Two-electron density-matrix bounds for the azide ion (N₃⁻) with N1–N2–N3 at 105°, (12e, 10o)

The model geometry is linear, with these bond lengths in Å: N1–N2, N2–N3 1.18. From there the angle N1–N2–N3 is set to 105°. H is the Coulomb Hamiltonian of 12 electrons in the 10 natural orbitals of a ¹A₁ CASSCF/cc-pVDZ solution, with 5 inner orbitals (3 a₁, 2 b₂) kept full. This finite model is defined by its integrals in double precision, and its lower bounds say nothing about the continuum.

Orbitals (C2v labels; main atomic weights):
1 (a₁): on N2; N2 2s 58%, N2 2p 25%
2 (a₁): σ(N–N); N2 2p 49%, N1/N3 2p 45%
3 (b₂): σ(N–N); N1/N3 2p 51%, N2 2p 46%
4 (b₁): π(N–N); N2 2p 51%, N1/N3 2p 49%
5 (a₂): nonbonding π; N1/N3 2p 98%
6 (a₁): nonbonding; N1/N3 2p 92%
7 (b₂): nonbonding; N1/N3 2p 99%
8 (b₁): π*(N–N); N1/N3 2p 51%, N2 2p 48%
9 (b₂): σ*(N–N); N2 2p 45%, N1/N3 2p 34%
10 (a₁): σ*(N–N); N1/N3 2p 35%, N2 2s 30%, N2 2p 18%

The determinant Φ with occupations |2222220000⟩ lies at −163.0816 hartree. E is H's lowest singlet eigenvalue, in millihartree (mEh) from there, and −E will be called the correlation energy. How closely does each positivity condition bound E, and what does it forbid?

Energy bounds are rounded outwards (lower ones down, upper ones up). The gaps and percentages that follow come from the printed numbers, and are rounded down where marked ≥.

⟨H⟩ is linear in the one- and two-electron density matrices (the moments), so its minimum under conditions that every state obeys is a lower bound, here certified in interval arithmetic. The minimizing moments are called the optimum. With annihilators a, occupations n = a†a and their total N, ⟨B†B⟩ ≥ 0 for any linear combination B of monomials aa (D), a†a† (Q) or a†a (G). For aaa (T1) or a†aa (T2), the three-electron terms cancel in ⟨B†B + BB†⟩ ≥ 0. The moments are spin-invariant, and obey the sum rules ⟨X(N − 12)⟩ = ⟨XS_z⟩ = 0 for X = 1 or a†a. So the 12 electrons form 21 singlet and 45 triplet pairs, and the 8 holes 10 and 18. The 737 distinct moments fill blocks of these sizes.
operators | A₁ | A₂ | B₁ | B₂
D, Q, spin 0 | 20 | 10 | 11 | 14
D, Q, spin 1 | 10 | 10 | 11 | 14
G, spin 0 | 30 | 20 | 22 | 28
G, spin 1 | 30 | 20 | 22 | 28
T1, spin 1/2 | 88 | 77 | 78 | 87
T1, spin 3/2 | 26 | 34 | 30 | 30
T2, spin 1/2 | 268 | 232 | 236 | 264
T2, spin 3/2 | 114 | 111 | 108 | 117

H couples Φ by V = 186 mEh to a function with occupations |2222202000⟩ that lies Δ = 281 above it, so those two alone reach about Δ/2 − √(V² + Δ²/4) = −93. Full CI (3,564 ¹A₁ functions) gives a state Ψ with the leading weights |2222220000⟩ 0.800, |2222202000⟩ 0.116, |2222111100⟩ 0.026, |2222020200⟩ 0.0097, |2222002200⟩ 0.0051, |2220220200⟩ 0.0045 and occupations 1.995, 1.982, 1.979, 1.978, 1.925, 1.714, 0.297, 0.090, 0.020, 0.019. Ψ proves E ≤ −219.99 and is numerically exact, so a lower bound's gap to that is its own slack. Among cheaper upper bounds, CISD (95 functions) gives −191, CISDT (465 functions) gives −198 and CISDTQ (1,427 functions) gives −218.47.

In the ladder, Pauli caps each spin orbital at one electron. An eigenvalue is the least value of a condition's mean square over B with coefficients of norm 1, and the last column has those below −10⁻⁵ of the next two conditions, at each optimum.
conditions | E ≥ | gap | gap over −E | seconds | eigenvalues
D | −12800 | 12580.01 | 5718% | 0.8 | Q −4.9, G −29
D+Pauli | −8333 | 8113.01 | 3688% | 0.8 | Q −1.0, G −8.1
DQ | −1472 | 1252.01 | 569% | 0.9 | G −1.4, T1 −0.36
DG | −281.9 | 61.91 | 28% | 1.2 | Q −0.17, T1 −0.16
DQG | −253.9 | 33.91 | 15% | 1.3 | T1 −0.013, T2 −0.029
DQG+T1 | −240.4 | 20.41 | 9.3% | 3.1 | T2 −0.011
DQG+T2 | −222.33 | 2.34 | 1.1% | 21 | –
DQG+T1+T2 | −222.33 | 2.34 | 1.1% | 24 | –

D alone lets orbital 3 [σ(N–N)] hold 5.70 electrons, and Pauli closes 36% of the D gap.

The D+Pauli optimum violates Q, for example on orbitals 1 [on N2] and 3 [σ(N–N)]. For B = a†₁↑a†₃↓, B†B = (1−n₁↑)(1−n₃↓) = 1 − n₁↑ − n₃↓ + n₁↑n₃↓ has the rounded mean 0.000 in Ψ, but −0.910 in that optimum. In all, Q closes 85% of the D+Pauli gap. Imposing this inequality alone gives E ≥ −8179, or 2.2% of the gain from Q. All of Q on these 2 orbitals gives E ≥ −8017, or 4.6% of that gain.

The DQ optimum violates G, for example on orbitals 5 [nonbonding π], 8 [π*(N–N)] and 9, 10 [σ*(N–N)]. Take B₁ = a†₅↑a₉↓ and B₂ = a†₈↑a₁₀↓.
rounded mean of | Ψ | DQ
B₁†B₁ = (1−n₅↑)n₉↓ = n₉↓ − n₅↑n₉↓ | 0.001 | 0.028
B₂†B₂ = (1−n₈↑)n₁₀↓ = n₁₀↓ − n₈↑n₁₀↓ | 0.006 | −0.031
B₁†B₂ = a†₉↓a₅↑a†₈↑a₁₀↓ = −a†₈↑a†₉↓a₁₀↓a₅↑ | 0.000 | −0.181
The last column's −0.031 for B₂ is already impossible, and the cross term makes it worse. For B = B₁ + B₂, ⟨B†B⟩ = 0.028 − 0.031 − 2×0.181 = −0.365, against 0.007 in Ψ. In all, G closes 97% of the DQ gap. Imposing this 2×2 block alone gives E ≥ −1462, or 0.8% of the gain from G. All of G on these 4 orbitals gives E ≥ −1444, or 2.3% of that gain.

The DG optimum violates Q, for example on orbitals 5 [nonbonding π] and 7 [nonbonding]. Take B₁ = a†₇↑a†₇↓ and B₂ = a†₅↑a†₅↓.
rounded mean of | Ψ | DG
B₁†B₁ = (1−n₇↑)(1−n₇↓) = 1 − n₇↑ − n₇↓ + n₇↑n₇↓ | 0.835 | 0.757
B₂†B₂ = (1−n₅↑)(1−n₅↓) = 1 − n₅↑ − n₅↓ + n₅↑n₅↓ | 0.020 | −0.001
B₁†B₂ = a₇↓a₇↑a†₅↑a†₅↓ = a†₅↑a†₅↓a₇↓a₇↑ | −0.060 | −0.178
The last column's −0.001 for B₂ is already impossible, and the cross term makes it worse. For B = B₁ + 3B₂, ⟨B†B⟩ = 0.757 − 9×0.001 − 6×0.178 = −0.320, against 0.655 in Ψ. In all, Q closes 45% of the DG gap. Imposing this 2×2 block alone gives E ≥ −281.4, or 1.8% of the gain from Q. All of Q on these 2 orbitals gives E ≥ −281.4, or 1.8% of that gain.

The DQG optimum violates T1, for example on orbitals 5 [nonbonding π], 6 [nonbonding] and 8 [π*(N–N)]. Take B₁ = a₈↑a₆↓a₅↑ and B₂ = a₈↓a₆↑a₅↑ (braces are anticommutators).
rounded mean of | Ψ | DQG
{B₁†, B₁} = n₅↑n₆↓n₈↑ + (1−n₅↑)(1−n₆↓)(1−n₈↑) = 1 − n₅↑ − n₆↓ − n₈↑ + n₅↑n₆↓ + n₅↑n₈↑ + n₆↓n₈↑ | 0.016 | 0.009
{B₂†, B₂} = n₅↑n₆↑n₈↓ + (1−n₅↑)(1−n₆↑)(1−n₈↓) | 0.017 | 0.003
{B₁†, B₂} = [n₅↑ + (1−n₅↑)]a†₆↓a†₈↑a₈↓a₆↑ = a†₆↓a†₈↑a₈↓a₆↑ | 0.004 | 0.010
In the last column the cross term's size exceeds the Cauchy–Schwarz limit √(0.009×0.003) = 0.005. For B = B₁ − B₂, ⟨B†B + BB†⟩ = 0.009 + 0.003 − 2×0.010 = −0.008, against 0.025 in Ψ. In all, T1 closes 40% of the DQG gap. Imposing this 2×2 block alone gains next to nothing. All of T1 on these 3 orbitals gains next to nothing.

The DQG optimum violates T2, for example on orbitals 5 [nonbonding π], 6 [nonbonding] and 8 [π*(N–N)]. Take B₁ = a†₈↓a₈↑a₅↑ and B₂ = a†₆↓a₆↑a₅↑.
rounded mean of | Ψ | DQG
{B₁†, B₁} = n₅↑n₈↑(1−n₈↓) + (1−n₅↑)(1−n₈↑)n₈↓ = n₈↓ + n₅↑n₈↑ − n₅↑n₈↓ − n₈↑n₈↓ | 0.010 | 0.010
{B₂†, B₂} = n₅↑n₆↑(1−n₆↓) + (1−n₅↑)(1−n₆↑)n₆↓ | 0.007 | −0.002
{B₁†, B₂} = [n₅↑ + (1−n₅↑)]a†₆↓a†₈↑a₈↓a₆↑ = a†₆↓a†₈↑a₈↓a₆↑ | 0.004 | 0.010
The last column's −0.002 for B₂ is already impossible, and the cross term makes it worse. For B = B₁ − B₂, ⟨B†B + BB†⟩ = 0.010 − 0.002 − 2×0.010 = −0.012, against 0.009 in Ψ. In all, T2 closes 93% of the DQG gap. Imposing this 2×2 block alone gives E ≥ −253.6, or 1.0% of the gain from T2. All of T2 on these 3 orbitals gives E ≥ −253.6, or 1.0% of that gain.

T2 closes 89% of the DQG+T1 gap. Its eigenvalue −0.011 at that optimum belongs to B = 0.62 a†₆↓a₇↓a₆↑ − 0.36 n₆↑a₇↑ + 0.25 n₆↓a₇↑ + 0.20 a†₅↓a₈↓a₆↑ + 0.18 a†₈↓a₈↑a₇↓ + …

The optima's moments, here and above, are uncertified. In this selection, n with no arrow counts both spins, and S is an orbital's spin.
rounded mean of | Ψ | DQG+T1+T2 | DQG+T1 | DQG | DQ
n₁ | 1.995 | 1.995 | 1.991 | 1.988 | 1.819
n₂ | 1.982 | 1.981 | 1.977 | 1.974 | 1.745
n₃ | 1.979 | 1.978 | 1.976 | 1.974 | 1.654
n₄ | 1.978 | 1.977 | 1.969 | 1.963 | 1.721
n₅ | 1.925 | 1.917 | 1.892 | 1.886 | 1.388
n₆ | 1.714 | 1.712 | 1.691 | 1.675 | 1.513
n₇ | 0.297 | 0.302 | 0.352 | 0.380 | 0.862
n₈ | 0.090 | 0.098 | 0.104 | 0.111 | 0.606
n₉ | 0.020 | 0.021 | 0.025 | 0.026 | 0.384
n₁₀ | 0.019 | 0.019 | 0.022 | 0.023 | 0.307
a†₇↑a†₇↓a₆↓a₆↑ | −0.322 | −0.321 | −0.328 | −0.337 | −0.181
a†₈↑a†₈↓a₅↓a₅↑ | −0.115 | −0.119 | −0.126 | −0.139 | −0.294
a†₈↑a†₈↓a₄↓a₄↑ | −0.068 | −0.069 | −0.085 | −0.089 | −0.148
S₅·S₈ | −0.017 | −0.017 | −0.019 | −0.020 | 0.006
S₅·S₆ | −0.015 | −0.017 | −0.024 | −0.028 | −0.008

So −222.33 ≤ E ≤ −219.99. CISD provably holds at least 191/253.9 ≥ 75.2% of the correlation energy by DQG, and 191/222.33 ≥ 85.9% by DQG+T1+T2.